How small can Cm⁴⁺ be?

The curium ion Cm⁴⁺ has 92 electrons and a fixed nucleus, with H = Σᵢ(−½∇ᵢ² − 96/rᵢ) + W (continuum, nonrelativistic, atomic units), where W sums 1/rᵢⱼ over 4186 pairs. What do bounds on energies prove about ⟨Σrᵢ⟩, ⟨Σrᵢ²⟩ and ⟨Σ1/rᵢ²⟩ in an exact ground state, of energy E?

Bounds are rounded outwards (lower ones down, upper ones up), as are the two percentages that pin ⟨Σ1/rᵢ²⟩. The gap and percentages come from the printed numbers.

The Hartree–Fock determinant [Rn] 5f⁶ ⁷F gives E ≤ −28389. So for an observable A and any number t, a lower bound L on H + tA gives, in the ground state, t⟨A⟩ ≥ L − E ≥ L + 28389. Smearing the 92 electrons to Gaussians of width s lowers their repulsion, and their difference from a screening charge (charges q shaped like exp(−r²/a²)) has a positive Coulomb energy. Dropping that square gives Onsager's inequality W ≥ Σᵢu(rᵢ) − D, with u(r) = maxₛ[Σq erf(r/√(a² + s²))/r − 1/(√(2π)s)] and D = ΣΣqq′/√(π(a² + a′²)). That leaves independent electrons, whose lowest levels we add up. At t = 0, (q, a) = (3.8, 0.022), (15.3, 0.081), (38.1, 0.25), (33.6, 0.8) gives D ≤ 10854.62 (the unrounded sum of self-energies near 262, 1153, 2316, 563 and cross terms near 782, 651, 180, 2503, 721, 1723). At a few radii, with one term for each Gaussian and the smeared electron's self-energy last, adding the terms as rounded:

r | best s | u(r) | screened charge 96 − ru
0.01 | 0.011 | 165 + 210 + 172 + 47 − 36 = 558 | 90.4
0.03 | 0.016 | 112 + 200 + 171 + 47 − 25 = 505 | 80.9
0.1 | 0.035 | 38.0 + 136.3 + 161.8 + 47.1 − 11.4 = 371.8 | 58.8
0.3 | 0.082 | 12.7 + 51.0 + 113.4 + 45.0 − 4.9 = 217.2 | 30.8
1 | 0.29 | 3.80 + 15.30 + 38.09 + 30.36 − 1.38 = 86.17 | 9.8
3 | 1.2 | 1.27 + 5.10 + 12.69 + 11.16 − 0.33 = 29.89 | 6.3

Lower bounds on the filled levels of −½∇² − 96/r + u are 1s² −4065.07, 2s² −717.52, 2p⁶ −697.04, 3s² −186.60, 3p⁶ −176.07, 3d¹⁰ −155.92, 4s² −50.30, 4p⁶ −45.28, 4d¹⁰ −35.77, 4f¹⁴ −22.53, 5s² −12.88, 5p⁶ −10.82, 5d¹⁰ −7.15, 6s² −3.49, 6p⁶ −2.89, 5f⁶ −2.79, so E ≥ −17984.88 − 10854.62 ≥ −28840. That gap, 451 or 1.6% of the upper bound's size, gets divided by t, so t can't be small, while a large t distorts the atom.

The virial theorem puts the kinetic energy at T ≤ 28840. Hardy's inequality gives ⟨Σ1/rᵢ²⟩ ≤ 8T ≤ 230720. Filling oscillator shells, 2 × 1.5 + 6 × 2.5 + 12 × 3.5 + 20 × 4.5 + 30 × 5.5 + 22 × 6.5 = 458, gives ⟨Σrᵢ²⟩ ≥ 458²/2T ≥ 3.6. Filling hydrogenic ones gives ⟨Σ1/rᵢ⟩ ≤ 2√((2/2 + 8/8 + 18/18 + 32/32 + 32/50)T) ≤ 732, so ⟨Σrᵢ⟩ ≥ 92²/732 ≥ 11.5. Adding tA to the one-electron potential, and refitting the screening, gives, around the best t:

A | t | L | ⟨A⟩
Σ1/rᵢ² | −0.02 | −29920 | ≤ 76550
Σ1/rᵢ² | −0.05 | −32024 | ≤ 72700
Σ1/rᵢ² | −0.1 | −38908 | ≤ 105190
Σ1/rᵢ² | 0.03 | −27521 | ≥ 28933
Σ1/rᵢ² | 0.07 | −26129 | ≥ 32285
Σ1/rᵢ² | 0.15 | −24073 | ≥ 28773
Σrᵢ | 50 | −27072 | ≥ 26.3
Σrᵢ | 100 | −25544 | ≥ 28.4
Σrᵢ | 200 | −22788 | ≥ 28.0
Σrᵢ² | 50 | −27848 | ≥ 10.8
Σrᵢ² | 100 | −27133 | ≥ 12.5
Σrᵢ² | 200 | −25954 | ≥ 12.1

With the term 100r², (q, a) = (2.3, 0.017), (9.5, 0.056), (26.8, 0.16), (53.5, 0.41) gives D ≤ 13291.58 and, per electron, the lower bounds 1s² −4020.49, 2s² −675.03, 2p⁶ −654.28, 3s² −146.82, 3p⁶ −136.16, 3d¹⁰ −115.58, 4s² −11.08, 4p⁶ −6.05, 4d¹⁰ 3.46, 4f¹⁴ 16.51, 5s² 39.88, 5p⁶ 42.41, 5d¹⁰ 46.94, 5f¹⁴ 52.25, so H + tA ≥ −13840.72 − 13291.58 ≥ −27133. Hence ⟨Σrᵢ²⟩ ≥ (−27133 + 28389)/100 ≥ 12.5. Compared with t = 0, this filling has 8 more in 5f, with 2 fewer in 6s and 6 fewer in 6p.

With the term 100r, (q, a) = (2.5, 0.018), (9.4, 0.058), (28.2, 0.16), (51.9, 0.42) gives D ≤ 13297.07 and, per electron, the lower bounds 1s² −4018.61, 2s² −667.53, 2p⁶ −647.75, 3s² −132.94, 3p⁶ −122.76, 3d¹⁰ −103.26, 4s² 9.19, 4p⁶ 14.07, 4d¹⁰ 23.23, 4f¹⁴ 35.68, 5s² 61.25, 5p⁶ 63.67, 5d¹⁰ 68.05, 5f¹⁴ 73.38, so H + tA ≥ −12246.86 − 13297.07 ≥ −25544. Hence ⟨Σrᵢ⟩ ≥ (−25544 + 28389)/100 ≥ 28.4.

The term −0.05/r² lowers the effective l of s states to √(¼ − 0.1) − ½ = −0.11. Then (q, a) = (3.5, 0.019), (14.6, 0.075), (38.1, 0.24), (34.4, 0.78) gives D ≤ 10985.30 and, per electron, the lower bounds 1s² −5286.55, 2s² −841.61, 2p⁶ −727.59, 3s² −214.77, 3p⁶ −182.80, 3d¹⁰ −158.95, 4s² −58.04, 4p⁶ −47.11, 4d¹⁰ −36.56, 4f¹⁴ −22.88, 5s² −15.08, 5p⁶ −11.36, 5d¹⁰ −7.39, 6s² −4.01, 6p⁶ −3.07, 5f⁶ −2.91, so H + tA ≥ −21038.48 − 10985.30 ≥ −32024. Hence ⟨Σ1/rᵢ²⟩ ≤ (−32024 + 28389)/(−0.05) ≤ 72700.

For comparison, per electron in the determinant's (not canonical) orbitals:

subshell | ⟨1/r²⟩ | ⟨r⟩ | ⟨r²⟩
1s | 18254 | 0.0157 | 0.000331
2s | 2078 | 0.0658 | 0.00506
2p | 695 | 0.0554 | 0.00371
3s | 491 | 0.163 | 0.0303
3p | 165 | 0.154 | 0.0276
3d | 96.8 | 0.134 | 0.0208
4s | 136 | 0.345 | 0.134
4p | 45.5 | 0.344 | 0.134
4d | 25.7 | 0.338 | 0.131
4f | 16.0 | 0.322 | 0.120
5s | 36.2 | 0.703 | 0.551
5p | 11.8 | 0.730 | 0.596
5d | 5.95 | 0.804 | 0.731
5f | 2.53 | 1.05 | 1.29
6s | 7.00 | 1.55 | 2.66
6p | 2.16 | 1.70 | 3.21
sum over all 92 | 49045 | 47.2 | 48.8

So ⟨Σ1/rᵢ²⟩, of which 1s supplies 74%, is pinned between 65% and 149% of the determinant's value. The bound on ⟨Σrᵢ⟩ reaches 60% (from T alone, 24%), and that on ⟨Σrᵢ²⟩, of which 6p supplies 39%, reaches 26% (from T alone, 7.4%). Neither gets an upper bound, since for t < 0 the energy is unbounded below.